Choosing among the T1 and T2′ conditions

Example 1: beryllium dihydride beside beryllium dihydride, 2.80 Å apart (singlet), in 3-21G

Beryllium dihydride beside beryllium dihydride, stacked in parallel 2.80 Å apart (atoms 1 to 3 are the first one's). Its nuclei are fixed at these points, in Å:
Be1 0 0 1.4
H2 0 −1.279 1.4
H3 0 1.279 1.4
Be4 0 0 −1.4
H5 0 −1.279 −1.4
H6 0 1.279 −1.4
We keep 8 electrons in 24 localized RHF/3-21G orbitals, and freeze 4 core electrons. Filled in Hartree–Fock: 1 = σ(Be1–H2), 2 = σ(Be1–H3), 3 = σ(Be4–H5), 4 = σ(Be4–H6). Empty: 5 = px(Be1), 6 = pz(Be1), 7 = σ*(Be1–H2), 8 = σ*(Be1–H3), 9 = px(Be4), 10 = pz(Be4), 11 = σ*(Be4–H5), 12 = σ*(Be4–H6). Outer (empty, and beyond the valence shells): 13–16 = s, px, py, pz on Be1; 17 = s on H2; 18 = s on H3; 19–22 = s, px, py, pz on Be4; 23 = s on H5; 24 = s on H6.

H is the Hamiltonian in these orbitals, defined by its integrals rounded to doubles, and E₀ is its lowest singlet energy, in this finite basis and not the continuum. Energies are in millihartree, measured from the Hartree–Fock energy, rounded to −31.33062 hartree. Hartree–Fock means the solution that our iterations reach, which need not be the lowest. Bounds are proved, rounding errors included, and other numbers are only computed. The bounds are rounded outwards, and the windows between them come from the printed numbers. A solve can stop short of its optimum, usually by under 0.1 millihartree, so two solves of the same program can differ slightly.

A lower bound L comes from a semidefinite program that writes H − L as a sum of squares, plus terms that vanish at this electron number and spin. The P, Q and G conditions supply the squares O†O in which O is a sum of terms a_p a_q (P), of terms a†_p a†_q (Q), or of terms a†_p a_q and a constant (G). The T2′ condition supplies (C + u)†(C + u) + (C + v)(C + v)†, whose three-body parts cancel. Here C is a sum of cubic terms a†_p a_q a_r, and u and v are sums of single annihilators. The T1 condition supplies C†C + CC† with C a sum of terms a_p a_q a_r. For a singlet, T1 and T2′ each split by the spin of C, into a doublet and a quartet part. The quartet part of T2′ has no u or v, so it is plain T2. The dual program minimizes the energy over one- and two-electron density matrices that give the vanishing terms a zero mean and no allowed square a negative one. No real state need have these relaxed density matrices. A square's mean is a quadratic form in its coefficients, so each condition says that this form's matrix has no negative eigenvalue. To write it, we normal-order the terms with respect to Hartree–Fock, and count distinct products of spin-orbital operators as orthonormal.

An upper bound comes from a trial state, for which we try two or more choices of orbitals and starting point, suggested by a rough solve with the whole T2′ doublet, and keep the most promising. Apart from the bound, we compute the state's second-order perturbation correction, from a random sample of its terms if there are too many to sum.

A selected-CI trial state of about 1 million determinants in localized orbitals gives E₀ ≤ −80.22, and second-order perturbation theory would lower its energy by less than 0.01. P, Q and G give E₀ ≥ −88.35, so the window between the bounds is 8.13 wide.

P, Q, G and the whole T2′ doublet give E₀ ≥ −80.46, a window of 0.24. All of T1 and the T2 quartet add less than 0.01 to that.

In full, the cubic conditions have 4600 rows (T1 doublet), 2024 rows (T1 quartet), 13824 rows (T2′ doublet) and 6624 rows (T2 quartet), one for each independent cubic term. We now start again without them, and add only some at a time, chosen by where their three orbital indices lie. Each round tries several additions, and keeps the one that gains most per new row. We stop after nine rounds, or sooner if we have fewer than four additions to try, or if what is left to gain is under 3% of the rise from our first bound to the whole T2′ doublet's. The sets of orbitals are these.
set | what it holds | orbitals
occupied | the filled orbitals | 1–4
empty | the empty orbitals | 5–24
Be1 | the orbitals that involve Be1 | 1, 2, 5–8, 13–16

Before trying a change, we find the lowest and the fifth-lowest eigenvalue of the enlarged matrix at the present relaxed density matrices, in thousandths. A negative eigenvalue is a violation, and any above −0.05 is shown as 0.

For each cubic condition we consider all its rows, those with a repeated index, and those with at least one, two or three indices in each set. A round's candidates are the ones that would add at least 20 rows and at least 25% to our cubic rows, with only one of each size for each condition. If there are more than nine, we make a quick estimate of the lowest eigenvalue with each, and try the six with the lowest ratio of that to √(new rows), and three others at random.

Round 1. We try 9 of the 42 candidates.
addition | new rows | lowest eigenvalue | fifth
(a) T1 doublet, at least one index in the empty set | 4580 | −5.4 | −4.5
(b) T1 doublet, at least two indices in the Be1 set | 1730 | −3.6 | −1.7
(c) T1 quartet, at least one index in the empty set | 2020 | −0.4 | 0
(d) T2′ doublet, all three indices in the occupied set | 64 | −2.2 | −0.3
(e) T2′ doublet, at least two indices in the occupied set | 1024 | −9.5 | −5.4
(f) T2′ doublet, at least one index in the occupied set | 5824 | −19.1 | −11.4
(g) T2′ doublet, all three indices in the Be1 set | 1000 | −8.6 | −4.3
(h) T2′ doublet, a repeated index | 1680 | −9.7 | −7.6
(i) T2 quartet, all three indices in the occupied set | 24 | −1.2 | 0
Gains (here and below, from the unrounded bounds), largest first: (f) 7.5, (e) 3.3, (h) 3.3, (a) 2.1, (g) 1.1, (b) 0.53, (d) 0.02, (c) 0.00, (i) 0.00.
We add (e), which gives E₀ ≥ −85.09, a window of 4.87.

Round 2, with 1024 rows of T2′ doublet. We try 9 of the 34 candidates.
addition | new rows | lowest eigenvalue | fifth
(a) T1 doublet, at least one index in the empty set | 4580 | −2.0 | −0.8
(b) T2′ doublet, at least one index in the occupied set | 4800 | −7.9 | −3.4
(c) T2′ doublet, in full | 12800 | −8.6 | −3.8
(d) T2′ doublet, all three indices in the Be1 set | 896 | −4.3 | −1.5
(e) T2′ doublet, at least two indices in the Be1 set | 4736 | −5.8 | −2.3
(f) T2′ doublet, at least one index in the Be1 set | 10208 | −7.1 | −2.8
(g) T2′ doublet, a repeated index | 1400 | −5.0 | −2.3
(h) T2 quartet, at least one index in the empty set | 6600 | −1.5 | −0.8
(i) T2 quartet, at least one index in the Be1 set | 5350 | −1.4 | −0.8
Gains, largest first: (c) 4.6, (b) 4.3, (f) 3.0, (e) 2.2, (g) 1.9, (d) 1.2, (a) 0.95, (h) 0.81, (i) 0.54.
We add (g), which gives E₀ ≥ −83.17, a window of 2.95.

Round 3, with 2424 rows of T2′ doublet. We try 9 of the 27 candidates.
addition | new rows | lowest eigenvalue | fifth
(a) T1 doublet, at least one index in the Be1 set | 3690 | −0.8 | −0.3
(b) T1 doublet, in full | 4600 | −0.8 | −0.5
(c) T1 quartet, at least two indices in the Be1 set | 750 | 0 | 0
(d) T2′ doublet, at least one index in the occupied set | 4560 | −2.8 | −1.5
(e) T2′ doublet, in full | 11400 | −3.3 | −1.6
(f) T2′ doublet, all three indices in the Be1 set | 672 | −0.9 | −0.4
(g) T2′ doublet, at least two indices in the Be1 set | 4176 | −2.1 | −0.7
(h) T2′ doublet, at least one index in the Be1 set | 9288 | −2.8 | −1.2
(i) T2 quartet, at least two indices in the Be1 set | 2480 | −0.2 | −0.1
Gains, largest first: (e) 2.7, (d) 2.5, (h) 1.8, (g) 1.3, (f) 0.60, (b) 0.52, (a) 0.26, (c) 0.00, (i) 0.00.
We add (f), which gives E₀ ≥ −82.57, a window of 2.35.

Round 4, with 3096 rows of T2′ doublet. We try 9 of the 25 candidates.
addition | new rows | lowest eigenvalue | fifth
(a) T1 doublet, at least one index in the empty set | 4580 | −0.8 | −0.4
(b) T2′ doublet, at least one index in the occupied set | 4224 | −2.4 | −1.0
(c) T2′ doublet, all three indices in the empty set | 6504 | −1.0 | −0.4
(d) T2′ doublet, in full | 10728 | −2.7 | −1.2
(e) T2′ doublet, at least two indices in the Be1 set | 3504 | −0.9 | −0.4
(f) T2′ doublet, at least one index in the Be1 set | 8616 | −1.6 | −0.9
(g) T2 quartet, at least one index in the occupied set | 2824 | −0.1 | 0
(h) T2 quartet, all three indices in the empty set | 3800 | 0 | 0
(i) T2 quartet, at least one index in the Be1 set | 5350 | −0.1 | −0.1
Gains, largest first: (d) 2.1, (b) 1.9, (f) 1.2, (c) 0.70, (e) 0.69, (a) 0.40, (g) 0.00, (h) 0.00, (i) 0.00.
We add (b), which gives E₀ ≥ −80.66, a window of 0.44.

Example 2: the sulfonium ion with the three bonds at S in one plane, in cc-pVDZ

The definitions and methods carry over from above, with every symbol now referring to this example.

The sulfonium ion (H₃S⁺, SMILES [SH3+]), with the three bonds at S in one plane. Its nuclei are fixed at these points, in Å:
S 0 0 0
H2 −0.678 0 −1.174
H3 1.355 0 0
H4 −0.678 0 1.174
We keep 8 electrons in 28 localized RHF/cc-pVDZ orbitals, and freeze 10 core electrons. Filled in Hartree–Fock: 1 = py(S), 2 = σ(S–H2), 3 = σ(S–H3), 4 = σ(S–H4). Empty: 5 = σ*(S–H2), 6 = σ*(S–H3), 7 = σ*(S–H4). Outer (empty, and beyond the valence shells): 8–16 = s, px, py, pz, dxy, dyz, dz², dxz, dx²−y² on S; 17–20 = s, px, py, pz on H2; 21–24 = s, px, py, pz on H3; 25–28 = s, px, py, pz on H4.

Energies are in millihartree, measured from the Hartree–Fock energy, rounded to −398.92357 hartree.

A selected-CI trial state of about 500,000 determinants in natural orbitals gives E₀ ≤ −176.2, and second-order perturbation theory would lower its energy by 0.27. P, Q and G give E₀ ≥ −215.4, so the window between the bounds is 39.2 wide.

P, Q, G and the whole T2′ doublet give E₀ ≥ −177.5, a window of 1.3. All of T1 and the T2 quartet add less than 0.1 to that.

In full, the cubic conditions have 7308 rows (T1 doublet), 3276 rows (T1 quartet), 21952 rows (T2′ doublet) and 10584 rows (T2 quartet), one for each independent cubic term. The sets of orbitals are these.
set | what it holds | orbitals
occupied | the filled orbitals | 1–4
empty | the empty orbitals | 5–28
S | the orbitals that involve S | 1–16
correlated | the orbitals whose occupation changes most in the trial state | 1–7, 12, 13, 16

Round 1. We try 9 of the 54 candidates.
addition | new rows | lowest eigenvalue | fifth
(a) T1 doublet, all three indices in the empty set | 4600 | 0 | 0
(b) T1 quartet, at least two indices in the empty set | 3128 | 0 | 0
(c) T2′ doublet, at least two indices in the occupied set | 1216 | −10.2 | −7.2
(d) T2′ doublet, at least one index in the occupied set | 8128 | −23.7 | −12.6
(e) T2′ doublet, all three indices in the S set | 4096 | −19.2 | −10.6
(f) T2′ doublet, all three indices in the correlated set | 1000 | −12.5 | −7.6
(g) T2′ doublet, at least two indices in the correlated set | 6400 | −19.3 | −12.2
(h) T2 quartet, all three indices in the occupied set | 24 | −2.2 | 0
(i) T2 quartet, at least one index in the correlated set | 7830 | −6.6 | −6.1
Gains (here and below, from the unrounded bounds), largest first: (d) 35.9, (g) 31.8, (e) 20.2, (c) 16.5, (i) 15.4, (f) 6.7, (h) 0.09, (a) 0.00, (b) 0.00.
We add (c), which gives E₀ ≥ −198.9, a window of 22.7.

Round 2, with 1216 rows of T2′ doublet. We try 9 of the 46 candidates.
addition | new rows | lowest eigenvalue | fifth
(a) T1 doublet, at least one index in the S set | 6736 | −1.9 | −1.3
(b) T1 quartet, in full | 3276 | −0.6 | 0
(c) T2′ doublet, at least one index in the occupied set | 6912 | −10.0 | −5.1
(d) T2′ doublet, all three indices in the S set | 3456 | −8.5 | −4.0
(e) T2′ doublet, at least two indices in the S set | 12096 | −10.3 | −4.9
(f) T2′ doublet, all three indices in the correlated set | 648 | −4.6 | −2.4
(g) T2′ doublet, at least two indices in the correlated set | 5184 | −8.4 | −4.2
(h) T2′ doublet, at least one index in the correlated set | 14904 | −11.2 | −5.2
(i) T2 quartet, all three indices in the S set | 1920 | −2.4 | −1.4
Gains, largest first: (h) 21.1, (c) 19.5, (e) 19.2, (g) 15.4, (d) 13.3, (f) 5.5, (i) 1.4, (a) 0.98, (b) 0.01.
We add (f), which gives E₀ ≥ −193.4, a window of 17.2.

Round 3, with 1864 rows of T2′ doublet. We try 9 of the 42 candidates.
addition | new rows | lowest eigenvalue | fifth
(a) T1 quartet, all three indices in the empty set | 2024 | 0 | 0
(b) T1 quartet, at least one index in the correlated set | 2460 | −0.1 | 0
(c) T2′ doublet, at least one index in the occupied set | 6480 | −7.8 | −2.7
(d) T2′ doublet, all three indices in the S set | 2808 | −4.8 | −1.6
(e) T2′ doublet, at least two indices in the S set | 11448 | −7.1 | −2.8
(f) T2′ doublet, at least one index in the S set | 18360 | −8.5 | −3.4
(g) T2′ doublet, at least two indices in the correlated set | 4536 | −5.0 | −1.7
(h) T2′ doublet, at least one index in the correlated set | 14256 | −8.5 | −3.2
(i) T2 quartet, all three indices in the empty set | 6624 | 0 | 0
Gains, largest first: (f) 15.8, (h) 15.6, (c) 14.4, (e) 13.7, (g) 9.8, (d) 7.8, (a) 0.00, (b) 0.00, (i) 0.00.
We add (d), which gives E₀ ≥ −185.6, a window of 9.4.

Round 4, with 4672 rows of T2′ doublet. We try 9 of the 36 candidates.
addition | new rows | lowest eigenvalue | fifth
(a) T1 quartet, at least two indices in the empty set | 3128 | 0 | 0
(b) T1 quartet, at least one index in the S set | 3056 | 0 | 0
(c) T2′ doublet, at least one index in the occupied set | 5184 | −3.8 | −0.7
(d) T2′ doublet, in full | 17280 | −4.2 | −1.2
(e) T2′ doublet, at least two indices in the S set | 8640 | −2.6 | −0.6
(f) T2′ doublet, at least one index in the S set | 15552 | −4.2 | −1.2
(g) T2′ doublet, at least two indices in the correlated set | 3024 | −2.1 | −0.4
(h) T2′ doublet, at least one index in the correlated set | 11664 | −4.1 | −1.0
(i) T2′ doublet, a repeated index | 1416 | −1.2 | −0.4
Gains, largest first: (d) 8.0, (f) 8.0, (h) 7.9, (c) 7.3, (e) 5.9, (g) 4.2, (i) 3.2, (a) 0.00, (b) 0.00.
We add (i), which gives E₀ ≥ −182.4, a window of 6.2.

Round 5, with 6088 rows of T2′ doublet. We try 9 of the 33 candidates.
addition | new rows | lowest eigenvalue | fifth
(a) T1 doublet, at least one index in the correlated set | 5370 | −0.1 | 0
(b) T2′ doublet, at least one index in the occupied set | 5040 | −2.0 | −0.4
(c) T2′ doublet, in full | 15864 | −2.2 | −0.5
(d) T2′ doublet, at least two indices in the S set | 8208 | −1.9 | −0.4
(e) T2′ doublet, at least one index in the S set | 14544 | −2.2 | −0.5
(f) T2′ doublet, at least two indices in the correlated set | 2808 | −1.4 | −0.3
(g) T2′ doublet, at least one index in the correlated set | 11088 | −2.2 | −0.5
(h) T2 quartet, at least two indices in the correlated set | 3060 | 0 | 0
(i) T2 quartet, at least one index in the correlated set | 7830 | −0.1 | 0
Gains, largest first: (c) 4.9, (e) 4.9, (g) 4.8, (d) 4.5, (b) 4.4, (f) 3.5, (a) 0.00, (h) 0.00, (i) 0.00.
We add (f), which gives E₀ ≥ −179.0, a window of 2.8.

Round 6, with 8896 rows of T2′ doublet. We try 9 of the 28 candidates.
addition | new rows | lowest eigenvalue | fifth
(a) T1 doublet, at least one index in the occupied set | 2708 | 0 | 0
(b) T1 doublet, all three indices in the empty set | 4600 | 0 | 0
(c) T1 doublet, at least two indices in the empty set | 6904 | 0 | 0
(d) T1 doublet, at least one index in the empty set | 7288 | −0.1 | 0
(e) T1 doublet, at least two indices in the S set | 4432 | 0 | 0
(f) T1 doublet, in full | 7308 | −0.1 | 0
(g) T1 quartet, at least one index in the correlated set | 2460 | 0 | 0
(h) T2′ doublet, all three indices in the empty set | 9744 | −0.2 | −0.1
(i) T2 quartet, in full | 10584 | 0 | 0
Gains, largest first: (h) 0.38, (a) 0.00, (b) 0.00, (c) 0.00, (d) 0.00, (e) 0.00, (f) 0.00, (g) 0.00, (i) 0.00.
We add (h), which gives E₀ ≥ −178.6, a window of 2.4.

Example 3: SH⁻ at 1.18 Å (singlet), in 6-31G*

The definitions and methods carry over from above, with every symbol now referring to this example.

SH⁻, with its nuclei 1.18 Å apart along z. We keep 8 electrons in 15 localized RHF/6-31G* orbitals, and freeze 10 core electrons. Filled in Hartree–Fock: 1 = s(S), 2 = px(S), 3 = py(S), 4 = σ(S–H). Empty: 5 = σ*(S–H). Outer (empty, and beyond the valence shells): 6–14 = s, px, py, pz, dxy, dyz, dz², dxz, dx²−y² on S; 15 = s on H.

Energies are in millihartree, measured from the Hartree–Fock energy, rounded to −398.07388 hartree.

A selected-CI trial state of about 200,000 determinants in natural orbitals gives E₀ ≤ −133.9, and second-order perturbation theory would lower its energy by less than 0.01. P, Q and G give E₀ ≥ −168.2, so the window between the bounds is 34.3 wide.

P, Q, G and the whole T2′ doublet give E₀ ≥ −134.7, a window of 0.8. All of T1 and the T2 quartet add less than 0.1 to that.

In full, the cubic conditions have 1120 rows (T1 doublet), 455 rows (T1 quartet), 3375 rows (T2′ doublet) and 1575 rows (T2 quartet), one for each independent cubic term. The sets of orbitals are these.
set | what it holds | orbitals
occupied | the filled orbitals | 1–4
empty | the empty orbitals | 5–15
valence | the valence orbitals | 1–5

Round 1. We try 9 of the 41 candidates.
addition | new rows | lowest eigenvalue | fifth
(a) T1 doublet, at least one index in the occupied set | 680 | −2.4 | −1.5
(b) T1 doublet, at least one index in the valence set | 790 | −3.9 | −2.4
(c) T2′ doublet, at least one index in the occupied set | 2044 | −21.6 | −10.3
(d) T2′ doublet, at least one index in the valence set | 2375 | −21.7 | −10.9
(e) T2′ doublet, a repeated index | 645 | −10.0 | −4.3
(f) T2 quartet, all three indices in the occupied set | 24 | −6.1 | 0
(g) T2 quartet, at least two indices in the occupied set | 266 | −6.3 | −2.5
(h) T2 quartet, all three indices in the valence set | 50 | −6.1 | 0
(i) T2 quartet, in full | 1575 | −8.5 | −4.7
Gains (here and below, from the unrounded bounds), largest first: (d) 32.9, (c) 32.5, (i) 14.8, (e) 4.6, (g) 1.6, (b) 1.5, (h) 0.57, (f) 0.52, (a) 0.38.
We add (f), which gives E₀ ≥ −167.7, a window of 33.8.

Round 2, with 24 rows of T2 quartet. We try 9 of the 39 candidates.
addition | new rows | lowest eigenvalue | fifth
(a) T1 doublet, at least one index in the occupied set | 680 | −1.9 | −1.0
(b) T2′ doublet, at least two indices in the occupied set | 592 | −8.2 | −4.8
(c) T2′ doublet, at least one index in the occupied set | 2044 | −19.4 | −10.1
(d) T2′ doublet, all three indices in the empty set | 1331 | −2.6 | −1.7
(e) T2′ doublet, at least two indices in the valence set | 875 | −8.6 | −5.7
(f) T2′ doublet, at least one index in the valence set | 2375 | −19.5 | −10.7
(g) T2′ doublet, a repeated index | 645 | −7.8 | −2.7
(h) T2′ doublet, in full | 3375 | −19.7 | −11.8
(i) T2 quartet, at least two indices in the empty set | 1309 | −5.2 | −3.9
Gains, largest first: (h) 32.9, (f) 32.4, (c) 32.0, (e) 20.8, (b) 18.0, (i) 12.1, (g) 4.1, (d) 0.93, (a) 0.26.
We add (b), which gives E₀ ≥ −149.7, a window of 15.8.

Round 3, with 24 rows of T2 quartet and 592 rows of T2′ doublet. We try 9 of the 29 candidates.
addition | new rows | lowest eigenvalue | fifth
(a) T1 doublet, at least one index in the valence set | 790 | −1.3 | −0.2
(b) T2′ doublet, at least one index in the occupied set | 1452 | −8.0 | −3.8
(c) T2′ doublet, in full | 2783 | −9.3 | −4.4
(d) T2′ doublet, at least two indices in the valence set | 283 | −2.6 | −1.0
(e) T2′ doublet, at least one index in the valence set | 1783 | −8.4 | −4.1
(f) T2′ doublet, a repeated index | 473 | −2.4 | −1.3
(g) T2 quartet, at least one index in the occupied set | 946 | −2.8 | −0.8
(h) T2 quartet, all three indices in the empty set | 605 | −0.5 | 0
(i) T2 quartet, in full | 1551 | −2.9 | −1.5
Gains, largest first: (c) 14.9, (e) 14.3, (b) 14.0, (f) 3.8, (d) 2.7, (i) 2.5, (g) 1.1, (a) 0.13, (h) 0.01.
We add (b), which gives E₀ ≥ −135.7, a window of 1.8.